Ground state of a quantum tree with six Dirichlet ends

The wires are AB, BC, BD, DE, DF, FG, GH, HI, BO, FO, GO, HO, IO, IO of length 1. On each, the Hamiltonian is −d²/dx². At an end marked O, ψ = 0. At the vertices A to I, ψ is continuous and its outgoing slopes add up to zero. Bound the lowest level λ₁.

Bounds are rounded outwards (lower ones down, upper ones up), and the tabulated energies are rounded up. Gaps come from the printed bounds.

The total length is 14, and cutting AB, BC or DE would isolate a part from O, so rearrangement onto an interval with one free end gives λ₁ ≥ π²/784 ≥ 0.0125.

The torsion function w solves −w″ = 1. Its vertex values, named after the vertices, obey Σ(own − neighbour's)/ℓ = Σℓ/2, summed over a vertex's wires, of lengths ℓ:

2A − 2B = 1
−A + 4B − C − D = 2
−2B + 2C = 1
−2B + 6D − 2E − 2F = 3
−2D + 2E = 1
−2D + 6F − 2G = 3
−2F + 6G − 2H = 3
−2G + 6H − 2I = 3
−2H + 6I = 3

So (A, B, C, D, E, F, G, H, I) = (976, 853, 976, 968, 1091, 591, 436, 348, 239)/246.

wire | ℓ | w, with x from the first end | maximum | ∫w | ∫w²
AB | 1 | 488/123 − x²/2 | 3.967 at A | 3.801 | 14.468
BC | 1 | 853/246 + x − x²/2 | 3.967 at C | 3.801 | 14.468
BD | 1 | 853/246 + 119x/123 − x²/2 | 3.935 at x = 119/123 | 3.785 | 14.342
DE | 1 | 484/123 + x − x²/2 | 4.435 at E | 175/41 | 18.241
DF | 1 | 484/123 − 127x/123 − x²/2 | 3.935 at D | 3.252 | 10.773
FG | 1 | 197/82 − 16x/123 − x²/2 | 2.402 at F | 89/41 | 4.747
GH | 1 | 218/123 + 35x/246 − x²/2 | 1.782 at x = 35/246 | 1.677 | 2.824
HI | 1 | 58/41 + 7x/123 − x²/2 | 1.416 at x = 7/123 | 1.276 | 1.647
BO | 1 | 853/246 − 365x/123 − x²/2 | 3.467 at B | 1.817 | 4.305
FO | 1 | 197/82 − 78x/41 − x²/2 | 2.402 at F | 1.285 | 2.132
GO | 1 | 218/123 − 313x/246 − x²/2 | 1.772 at G | 0.970 | 1.203
HO | 1 | 58/41 − 75x/82 − x²/2 | 58/41 at H | 0.791 | 0.793
IO | 1 | 239/246 − 58x/123 − x²/2 | 0.9715 at I | 0.569 | 0.404
IO | 1 | 239/246 − 58x/123 − x²/2 | 0.9715 at I | 0.569 | 0.404

For a positive function, the least value of −w″/w is a lower bound (Barta), so λ₁ ≥ 1/max w ≥ 0.2254. As a trial state, w gives λ₁ ≤ ∫w/∫w² ≈ 30.03/90.75, at most 0.3310.

Grounding one more vertex (ψ = 0 there) gives a lowest level of at most λ₂. The new torsion function peaks at 3.406 for A, 2.292 for B, 3.406 for C, 2 for D, 2.921 for E, 19/6 for F, 55/14 for G, 77/18 for H and 4.394 for I. With D grounded it has A = 2, B = 3/2, C = 2, E = 1/2, F = 9/10, G = 6/5, H = 6/5, I = 9/10 and peaks at A and at C, so Barta gives λ₂ ≥ 0.500.

The energy of w is 30.03/90.75 ≈ 0.33091, and its variance is 14/90.75 − 0.33091² ≈ 0.04477. Temple's bound is 0.33091 − 0.04477/(0.5 − 0.33091), so λ₁ ≥ 0.0661, no better than Barta's 0.2254. Each further step solves −v″ = w and replaces w by v. The table gives its energy and variance, and Temple's bound both with λ₂ ≥ 0.5 and with λ₂ ≥ 0.855, which an exact count of levels proves.

step | upper | variance | lower, with 0.5 | with 0.855 | smaller gap/upper | time so far
1 | 0.33091 | 0.04477 | 0.0661 | 0.2454 | 26% | <1 ms
2 | 0.2987 | 0.002114 | 0.2881 | 0.2948 | 1.3% | 2 ms
3 | 0.295988 | 0.0001855 | 0.29507 | 0.29565 | 0.11% | 4 ms
4 | 0.295736 | 1.8×10⁻⁵ | 0.295647 | 0.295703 | 0.011% | 6 ms